Lehmann's bounds on two ¹Σg⁺ levels of two electrons on three charges 3/4 (line, R = 2 bohr)

Two electrons move in the continuum around fixed point charges: X(1), X(2) and X(3) lie on a line in that order, with spacing R, where R = 2. In atomic units Ĥ = h₁ + h₂ + 1/r₁₂, with h = −∇²/2 − (3/4)/r_X(1) − (3/4)/r_X(2) − (3/4)/r_X(3). Energies omit the Coulomb energy among the centres, 2·(9/16)/2 + (9/16)/4 = 0.703125. The point group is D∞h, of whose rotations about the z axis only multiples of 45° are used to sort the states. In the sector ¹Σg⁺ (totally symmetric), the levels are E₀ ≤ E₁ ≤ …, with each multiplet counted once. Enclose the lowest few together.

Energy bounds are rounded outwards (lower ones and ρ down, upper ones up), and certified gaps are rounded up. The height above E₀ and its percentage come from the printed bounds.

The states of h below −0.122 are counted by the eigenvalues above 1 of its Birman–Schwinger kernel. Expanding that in 1518 Sturmians, with a bound on the rest, shows that eigenvalue number 31 is at most 0.96, so there are only 30: 6×σg + 4×σu + 4×πu + 2×πg + 2×δg + δu + φu. Gaussian orbitals |i⟩ approximate those, and 3×σg + πg + δg + 2×σu + 2×πu more allow for correlation. Bounds on their residuals prove h ≥ Σ eᵢ|i⟩⟨i| − 0.122(1 − P), where P projects on all 43. These are the main ones used below, with their radius about the centre of charge, their mean inverse distance from each kind of centre (which shows where they sit) and their e:

orbital | √⟨r²⟩ | ⟨1/r_X(1)⟩ | ⟨1/r_X(2)⟩ | e
1σg | 1.81 | 0.54 | 0.86 | −1.0136
1σu | 2.63 | 0.61 | 0.46 | −0.7174
2σg | 3.81 | 0.38 | 0.49 | −0.4352
3σg | 4.6 | 0.31 | 0.28 | −0.3378
4σg | 8.1 | 0.18 | 0.21 | −0.2141
5σg | 9.2 | 0.16 | 0.15 | −0.1791
6σg | 14 | 0.11 | 0.12 | −0.1284

Without repulsion a configuration has its bare energy, the sum of its e. A state with an electron outside P is only known to lie above −1.0136 − 0.122 = −1.1356, a ceiling on every bound from these orbitals. Bazley's projection restores part of the repulsion: by Cauchy–Schwarz, 1/r₁₂ is at least the operator that is (Q r₁₂ Q)⁻¹ on a set Q of configurations and 0 elsewhere, so that replacement lowers every level.

Alone in Q, a configuration is lifted by 1/⟨r₁₂⟩, which is less than its true ⟨1/r₁₂⟩, while the others stay at their bare energies. The lowest few are:

sector | configuration | bare | ⟨r₁₂⟩ | bare + 1/⟨r₁₂⟩ | ⟨1/r₁₂⟩
¹Σg⁺ | (1σg)² | −1.0136 − 1.0136 = −2.0272 | 2.327 | −1.60 | 0.569
¹Σg⁺ | 1σg 2σg | −1.0136 − 0.4352 = −1.4488 | 3.726 | −1.18 | 0.421
¹Σg⁺ | (1σu)² | −0.7174 − 0.7174 = −1.4348 | 3.320 | −1.13 | 0.440
¹Σg⁺ | 1σg 3σg | −1.0136 − 0.3378 = −1.3514 | 4.538 | −1.13 | 0.285
¹Σg⁺ | 1σg 4σg | −1.0136 − 0.2141 = −1.2277 | 7.695 | −1.10 | 0.188
¹Σg⁺ | 1σg 5σg | −1.0136 − 0.1791 = −1.1927 | 8.768 | −1.08 | 0.151
¹Σg⁺ | 1σg 6σg | −1.0136 − 0.1284 = −1.1420 | 12.95 | −1.06 | 0.111

That projection supplies a ρ ≤ Eₙ. Take the lowest n Ritz functions ψ of K correlated Gaussians, with upper bounds λ and residuals r = (Ĥ − λ)ψ. If their matrix of (Ĥ − x)(Ĥ − ρ) has k negative eigenvalues, then at least k levels lie between x and ρ, so Eₙ₋ₖ > x. That is Lehmann's bound. Even with half its kinetic energy, h is certified to stay above −1.37. So with T the electrons' kinetic energy and any s > 0, Ĥ + c ≥ (T + s)/2 for c = 2.74 + s/2. Dividing the product by Ĥ + c gives a weighted bound, in which (ρ + c)μ takes the place of ‖r‖² when x is near λ, for a certified μ ≥ 2⟨r|(T + s)⁻¹|r⟩. For comparison, "one by one" estimates the gap from applying that to single functions from the top down, each taking as its ρ the better of the result for the level above and Bazley's bound on it.

¹Σg⁺ has 9·10/2 (σg⊗σg) + 6·7/2 (σu⊗σu) + 6·7/2 (πu⊗πu) + 3·4/2 (πg⊗πg) + 3·4/2 (δg⊗δg) + 1·2/2 (δu⊗δu) + 1·2/2 (φu⊗φu) = 101 configurations. With Q made from the lowest orbitals:

orbitals | size of Q | E₀ ≥ | E₁ ≥ | E₂ ≥
1 | 1 | −1.5974 | −1.4488 | −1.4348
2 | 2 | −1.5916 | −1.4488 | −1.3514
4 | 3 | −1.5886 | −1.4488 | −1.3514
5 | 5 | −1.5812 | −1.3514 | −1.2277
8 | 9 | −1.5806 | −1.2277 | −1.1927
13 | 14 | −1.5790 | −1.2277 | −1.1927
18 | 29 | −1.5775 | −1.1723 | −1.1470
30 | 49 | −1.5763 | −1.1715 | −1.1465
36 | 67 | −1.5740 | −1.1696 | −1.1438
43 | 101 | −1.5638 | −1.1644 | −1.1408

Take n = 2, ρ = −1.141, s = 0.5 and c = 2.99. In brackets is each Ritz value's gap to its weighted lower bound, with both rounded outwards:

K | λ₀ | λ₁ | seconds
8 | −1.542 (1.075) | −1.147 (0.504) | 0.5
16 | −1.551 (0.062) | −1.1566 (0.3963) | 1.0
32 | −1.5534 (0.0065) | −1.1593 (0.1256) | 2.3
64 | −1.55391 (0.00077) | −1.1599 (0.0187) | 6.1
128 | −1.553969 (0.000067) | −1.1600 (0.0017) | 20
256 | −1.5539739 (0.0000057) | −1.16002 (0.00017) | 72

At K = 256, the certified gaps compare with the estimates from the matrix's diagonal alone:

level | ‖r‖²/(ρ − λ) | unweighted gap | μ(ρ + c)/(ρ − λ) | weighted gap | one by one
E₀ | 0.00432/0.4129739 ≈ 0.010 | 0.011 | 1.24×10⁻⁶·1.849/0.4129739 ≈ 5.6×10⁻⁶ | 0.0000057 | 5.8×10⁻⁶
E₁ | 0.00429/0.01902 ≈ 0.23 | 0.23 | 1.64×10⁻⁶·1.849/0.01902 ≈ 0.00016 | 0.00017 | 0.00016

level | leading configurations (uncertified) | best enclosure | height above E₀
E₀ | (1σg)² 87%, 1σg 2σg 6% | [−1.5539796, −1.5539739] | —
E₁ | 1σg 2σg 36%, 1σg 4σg 33% | [−1.16019, −1.16002] | [0.3937839, 0.3939596] (±0.022%)